One electron in Li₂H₂⁷⁺, with neighbouring nuclei 1.65 bohr apart

Nuclei of charges 3, 3, 1 and 1 are fixed in order round a rectangle whose first side is 1.65 bohr and whose second is 4/3 as long. In atomic units and in the continuum, an electron has h = −∇²/2 − Σ Zₖ/rₖ. Bound its lowest level E.

Final and intermediate bounds are rounded outwards (lower ones down, upper ones up), with their coefficients rounded in the safe direction and distances between nuclei down. Gaps come from the printed bounds.

1. The united atom. With kinetic shares 3/8, 3/8, 1/8, 1/8, h is an average of atoms of charge 8, so E ≥ −8²/2 = −32.

2. One function on each nucleus. With K = (κ² − ∇²)/2, each 1/rₖ is K/κ on e^(−κrₖ) and at most K/(2κ) on its K-orthogonal complement (Coulomb Sturmians). In K's inner product their normalized overlap is S = (1 + κd)e^(−κd) at distance d. So h's nth level is at least −κ²/2 if Σ Zₖ + λₙ ≤ 2κ, where λₙ is the nth largest eigenvalue of SₖₗZₗ.
At κ = 5.51, S is at most 0.0012 (d = 1.65), 0.0001 (d = 2.2) and 0.0001 (d = 2.75), and λ₁ is at most the largest row sum with the weights 1, 1, 0.01, 0.01:
nuclei 1 and 2: 3 + 3·0.0012 + 0.01·0.0001 + 0.01·0.0001 ≤ 3.004
nuclei 3 and 4: 1 + (0.01·0.0012 + 3·0.0001 + 3·0.0001)/0.01 ≤ 1.062
As 8 + 3.004 ≤ 2·5.51, E ≥ −5.51²/2 ≥ −15.181.

3. A ball around each nucleus. For any vector field F, −∇² ≥ div F − F². Take F outward, of size Z(1 − x²) with x = r/a, in disjoint balls of radius a, and zero outside. In a ball that leaves the potential −W, with W ≤ Z²(1 − x²)²/2 + 2Zx/a + Σ Zₖ/(dₖ − ax), summed over the other nuclei at distances dₖ. That sum is convex, so it lies below its chord. The resulting quartic is convex for x ≥ 0.6, and below that x² − x⁴/2 ≥ 0.82x². Outside the balls the attraction is harmonic, so it peaks on a surface, where it's below W. Hence E ≥ −max W.
Nuclei 1 and 2, a = 0.825: the chord runs from 3/1.65 + 1/2.2 + 1/2.75 ≤ 2.637 to 3/0.825 + 1/1.375 + 1/1.925 ≤ 4.884, so
W ≤ 7.137 + 9.520x − 9x² + 9x⁴/2 ≤ max(7.137 + 0.6·9.520 − 0.36·7.38, 12.157) = 12.157.
Nuclei 3 and 4, a = 0.825: the chord runs from 1/1.65 + 3/2.2 + 3/2.75 ≤ 3.061 to 1/0.825 + 3/1.375 + 3/1.925 ≤ 4.953, so
W ≤ 3.561 + 4.317x − x² + x⁴/2 ≤ max(3.561 + 0.6·4.317 − 0.36·0.82, 7.378) = 7.378.
So E ≥ −12.157.

4. A trial state. Put e^(−s) at nucleus 1, with s = 3r. Its kinetic energy is (1/2)·3², and its potential is 3·v(s), with v = 1/s − (1/s + 1)e^(−2s).
Charge 3 at the centre: v = 1.
Charge 3 at distance 1.65: s = 4.95 and v ≥ 0.20195.
Charge 1 at distance 2.2: s = 6.6 and v ≥ 0.15151.
Charge 1 at distance 2.75: s = 8.25 and v ≥ 0.12121.
So E ≤ (1/2)·3² − 3·(3 + 3·0.20195 + 0.15151 + 0.12121) ≤ −7.135.

Result: −12.157 ≤ E ≤ −7.135. Relative to the trial state's total binding, 7.135, the gaps are 348% (united atom), 113% (Sturmians) and 70.4% (balls). A Gaussian basis gives −7.374 (uncertified), 4.783 above the lower bound and 0.239 below the upper. The nuclei repel by 10/1.65 + 6/2.2 + 6/2.75 ≥ 10.969, so the total is at least −1.188, above the −9/2 of separated nuclei.

Second case. Nuclei of charges 3, 3, 1 and 1 are fixed in order round a rectangle whose first side is 2 bohr and whose second is 4/3 as long.

1. The united atom. As in the last case.

2. A ball around each nucleus.
Nuclei 1 and 2, a = 1: the chord runs from 3/2 + 1/2.666 + 1/3.333 ≤ 2.176 to 3 + 1/1.666 + 1/2.333 ≤ 4.029, so
W ≤ 6.676 + 7.853x − 9x² + 9x⁴/2 ≤ max(6.676 + 7.853²/(4·7.38), 10.029) = 10.029.
Nuclei 3 and 4, a = 1: the chord runs from 1/2 + 3/2.666 + 3/3.333 ≤ 2.526 to 1 + 3/1.666 + 3/2.333 ≤ 4.087, so
W ≤ 3.026 + 3.561x − x² + x⁴/2 ≤ max(3.026 + 0.6·3.561 − 0.36·0.82, 6.087) = 6.087.
So E ≥ −10.029.

3. A trial state. Put e^(−s) at nucleus 1, with s = 3r. Its kinetic energy is (1/2)·3², and its potential is 3·v(s), with v = 1/s − (1/s + 1)e^(−2s).
Charge 3 at the centre: v = 1.
Charge 3 at distance 2: s = 6 and v ≥ 0.16665.
Charge 1 at distance 2·4/3: s = 8 and v ≥ 0.12499.
Charge 1 at distance 2·5/3: s = 10 and v ≥ 0.099999.
So E ≤ (1/2)·3² − 3·(3 + 3·0.16665 + 0.12499 + 0.099999) ≤ −6.674.

Result: −10.029 ≤ E ≤ −6.674. Relative to the trial state's total binding, 6.674, the gaps are 379% (united atom) and 50.3% (balls). A Gaussian basis gives −6.787 (uncertified). The nuclei repel by 10/2 + 6/(2·4/3) + 6/(2·5/3) = 9.05, so the total is at least −0.979, above the −9/2 of separated nuclei.

Third case. Nuclei of charges 3, 3, 1 and 1 are fixed in order round a rectangle whose first side is 3 bohr and whose second is 4/3 as long.

1. The united atom. As in the last case.

2. A ball around each nucleus.
Nuclei 1 and 2, a = 1.5: the chord runs from 3/3 + 1/4 + 1/5 = 1.45 to 3/1.5 + 1/2.5 + 1/3.5 ≤ 2.686, so
W ≤ 5.95 + 5.236x − 9x² + 9x⁴/2 ≤ max(5.95 + 5.236²/(4·7.38), 6.686) ≤ 6.879.
Nuclei 3 and 4, a = 1.5: the chord runs from 1/3 + 3/4 + 3/5 ≤ 1.684 to 1/1.5 + 3/2.5 + 3/3.5 ≤ 2.724, so
W ≤ 2.184 + 2.374x − x² + x⁴/2 ≤ max(2.184 + 0.6·2.374 − 0.36·0.82, 4.058) = 4.058.
So E ≥ −6.879.

3. A trial state. Put e^(−s) at nucleus 1, with s = 3r. Its kinetic energy is (1/2)·3², and its potential is 3·v(s), with v = 1/s − (1/s + 1)e^(−2s).
Charge 3 at the centre: v = 1.
Charge 3 at distance 3: s = 9 and v ≥ 0.11111.
Charge 1 at distance 4: s = 12 and v ≥ 0.083333.
Charge 1 at distance 5: s = 15 and v ≥ 0.066666.
So E ≤ (1/2)·3² − 3·(3 + 3·0.11111 + 0.083333 + 0.066666) ≤ −5.949.

Result: −6.879 ≤ E ≤ −5.949. Relative to the trial state's total binding, 5.949, the gaps are 438% (united atom) and 15.6% (balls). The nuclei repel by 10/3 + 6/4 + 6/5 ≥ 6.033, so the total is at least −0.846, above the −9/2 of separated nuclei.